Temple and Schur bounds for Mn₄ as a three-armed star

Sites 1, 3, 4 are Mn²⁺ (s = 5/2); site 2 is Mn³⁺ (s = 2). H = Σ J Sᵢ·Sⱼ over 3 bonds (model values, cm⁻¹):
J = 6 on 1–2
J = 4 on 1–4
J = 3 on 1–3
Bound E(S), the lowest energy of total spin S, and find the ground state's spin.

Bounds are rounded outwards (lower ones down, upper ones up), and the squared elements w and the terms of Schur's sum are rounded up. Errors and differences come from the printed numbers.

With S(…) summing spins, H is H₀ = 4 S₁·S(2,3,4) plus V = 2 S₁·S₂ − S₁·S₃. If S(2,4) and S(2,3,4) have spins a and b, H₀ has Kambe's levels ε = −2 b(b+1) + 2 S(S+1) − 17.5. Piece by piece,
  2 S₁·S₂ ≥ −2×2×(5/2 + 1) = −14
  −S₁·S₃ ≥ −(5/2)×(5/2) = −6.25
So V ≥ −14 − 6.25 = −20.25.

By Weyl, a sector's nth level is at least its nth ε − 20.25; ρ is this bound for n = 2. Its first Kambe state has ⟨H⟩ = η ≥ E, where each bond of V adds J × projection factors × the dot product of the groups it joins. V's squared elements w to other states follow from 6j symbols, and only nonzero ones are listed. Temple gives E ≥ η − Σw/(ρ − η) if η < ρ. The Schur complement gives E ≥ L if L < ρ and Σ w/(ε − 20.25 − L) ≤ η − L.

S = 9/2, 20 multiplets: (a, b) = (9/2, 7) at ε = −80, (7/2, 6) at −52, (9/2, 6) at −52, (5/2, 5) at −28, …
  η = −80 + 2×(2/7)×(−20) − 1×(5/14)×(−20) = −590/7, between −84.2858 and −84.2857, and ρ = −72.25.
  To (7/2, 6) at −52: w = 2²×375/182 < 8.242
  To (9/2, 6) at −52: w = (4×2 + 9×1)²×375/10192 < 10.64
  Temple: E ≥ −84.2858 − 18.882/12.0357 ≥ −85.855.
  Schur: L = −85.691 works, as 8.242/13.441 + 10.64/13.441 ≤ 0.6132 + 0.7917 = 1.4049 ≤ 1.4052.

S = 7/2, 22 multiplets: (a, b) = (7/2, 6) at ε = −70, (9/2, 6) at −70, (5/2, 5) at −46, (7/2, 5) at −46, …
  η = −70 + 2×(13/54)×(−35/2) − 1×(5/12)×(−35/2), between −71.1343 and −71.1342. The lowest ε is degenerate, so Weyl's E ≥ −90.25 stands.

S = 11/2, 15 multiplets: (a, b) = (9/2, 7) at ε = −58, (7/2, 6) at −30, (9/2, 6) at −30, (5/2, 5) at −6, …
  η = −58 + 2×(2/7)×(−29/2) − 1×(5/14)×(−29/2) = −1711/28, between −61.1072 and −61.1071, and ρ = −50.25.
  To (7/2, 6) at −30: w = 2²×3200/819 < 15.63
  To (9/2, 6) at −30: w = (4×2 + 9×1)²×400/5733 < 20.17
  Temple: E ≥ −61.1072 − 35.8/10.8571 ≥ −64.405.
  Schur: L = −63.758 works, as 15.63/13.508 + 20.17/13.508 ≤ 1.1571 + 1.4932 = 2.6503 ≤ 2.6508.

S = 5/2, 21 multiplets: (a, b) = (5/2, 5) at ε = −60, (7/2, 5) at −60, (9/2, 5) at −60, (3/2, 4) at −40, …
  η = −60 + 2×(6/35)×(−15) − 1×(1/2)×(−15) = −807/14, between −57.6429 and −57.6428. The lowest ε is degenerate, so Weyl's E ≥ −80.25 stands.

Diagonalization certifies −84.90623 ≤ E(9/2) ≤ −84.90622. Errors from that upper end, relative to η − E ≈ −84.2857 + 84.90622 = 0.62052, with Schur and Ritz keeping the lowest Kambe states exactly:
  Weyl: ≥ −100.25 (2473%)
  Temple: ≥ −85.855 (153%)
  1 state: ≥ −85.691 (126%), ≤ −84.2857 (100%)
  3 states: ≥ −84.918 (1.9%), ≤ −84.885 (3.4%)
  6 states: ≥ −84.90640 (0.029%), ≤ −84.90573 (0.079%)
Second-order perturbation theory, −84.2857 − 8.242/28 − 10.64/28 ≈ −84.960, is too low by 8.7% of η − E.

For other spins Weyl gives E(3/2) ≥ −70.25 from (3/2, 4), E(1/2) ≥ −60.25 from (1/2, 3), E(13/2) ≥ −52.25 from (9/2, 7), and no less for the rest. That leaves S = 7/2 and 9/2 open. With every sector diagonalized, E(9/2) ≤ −84.90622 and any other spin has E ≥ −76.7277, so 9/2 is lowest, by at least 8.17852 cm⁻¹.